The critical coupling of a finite-range well in three dimensions

(a) A particle in three dimensions has H = p² − λv, with ħ = 1, v = r²(1 − r) for r < 1 and v = 0 beyond. Enclose the coupling λ₁ above which it has a negative level.
(b) Enclose the coupling λ₁ above which it has a negative level with angular momentum ℓ = 1. The rest is as in (a).

Bounds are rounded outwards (lower ones down, upper ones up), and β is rounded up. Gaps and percentages come from the rounded numbers as printed.

(a) The lowest state f is radial. Here ∇²f = f″ + 2f′/r, with weight r². At zero energy f ∝ 1/r outside, so f′(1) = −f(1). Let G invert f ↦ −∇²f; here Grⁿ = (n + 3 − rⁿ⁺²)/((n + 2)(n + 3)). Then 1/λ₁ is the top eigenvalue of the positive Birman–Schwinger operator K = Gv. The trace of K is (Gv)(0) = 1/4 − 1/5 = 1/20, so λ₁ ≥ 20.

For f > 0 and g = Kf, −∇²g = vf, so Barta's inequality and the Rayleigh quotient of g give inf f/g ≤ λ₁ ≤ ∫vfg/∫vg². Integrals use ∫rⁿ = 1/(n + 3) with the weight.

With f = 1, vf = r² − r³ and g = (1/60)h, where h = 3 − 3r⁴ + 2r⁵.
  (3 − 3r⁴ + 2r⁵)(f/g − 20) = 60r⁴ − 40r⁵ = r⁴(60 − 40r) ≥ 0
  ∫vfh = 3/5 − 1/2 − 1/3 + 1/2 − 2/11 = 14/165
  ∫vh² = 9/5 − 3/2 − 2 + 3 − 12/11 + 9/13 − 3/2 + 16/15 − 1/4 = 1871/8580
So λ₁ ≥ 20 and λ₁ ≤ 60·(14/165)/(1871/8580) = 43680/1871 < 23.346.

By the trace, K's other eigenvalues are at most 1/20 − 1871/43680 ≤ 0.0072 = β. This f has ∫vf² = 1/5 − 1/6 = 1/30, and Temple's inequality for K gives λ₁ ≥ (∫vfg − β∫vf²)/(∫vg² − β∫vfg) = (7/4950 − 0.0072·(1/30))/(1871/30888000 − 0.0072·(7/4950)) > 23.300.

So 23.300 ≤ λ₁ ≤ 23.346, a gap of 0.20% of λ₁ itself. Numerically (uncertified) λ₁ ≈ 23.3286. On the same scale the lower bounds 20.000, 20.000 and 23.300 miss it by 14%, 14% and 0.12%, and the upper by 0.075%.

(b) Writing ψ = rYf(r), with Y a spherical harmonic, makes f a radial function in 5 dimensions, with ∇²f = f″ + 4f′/r and weight r⁴. At zero energy f ∝ 1/r³ outside, so f′(1) = −3f(1). Let G invert f ↦ −∇²f; here Grⁿ = ((n + 5)/3 − rⁿ⁺²)/((n + 2)(n + 5)). The trace of K is (Gv)(0) = 1/12 − 1/15 = 1/60, so λ₁ ≥ 60.

Integrals use ∫rⁿ = 1/(n + 5) with the weight.

With f = 1, vf = r² − r³ and g = (1/840)h, where h = 14 − 30r⁴ + 21r⁵.
  (14 − 30r⁴ + 21r⁵)(f/g − 60) = 1800r⁴ − 1260r⁵ = r⁴(1800 − 1260r) ≥ 0
  ∫vfh = 2 − 7/4 − 30/11 + 17/4 − 21/13 = 45/286
  ∫vh² = 28 − 49/2 − 840/11 + 119 − 588/13 + 60 − 135 + 1701/17 − 49/2 = 3560/2431
So λ₁ ≥ 60 and λ₁ ≤ 840·(45/286)/(3560/2431) = 16065/178 < 90.3.

By the trace, K's other eigenvalues are at most 1/60 − 178/16065 ≤ 0.0056 = β. This f has ∫vf² = 1/7 − 1/8 = 1/56, and Temple's inequality for K gives λ₁ ≥ (∫vfg − β∫vf²)/(∫vg² − β∫vfg) = (3/16016 − 0.0056·(1/56))/(89/42882840 − 0.0056·(3/16016)) > 85.0.

So 85.0 ≤ λ₁ ≤ 90.3, a gap of 5.9% of λ₁ itself. Numerically (uncertified) λ₁ ≈ 89.24. On the same scale the lower bounds 60.0, 60.0 and 85.0 miss it by 33%, 33% and 4.8%, and the upper by 1.2%.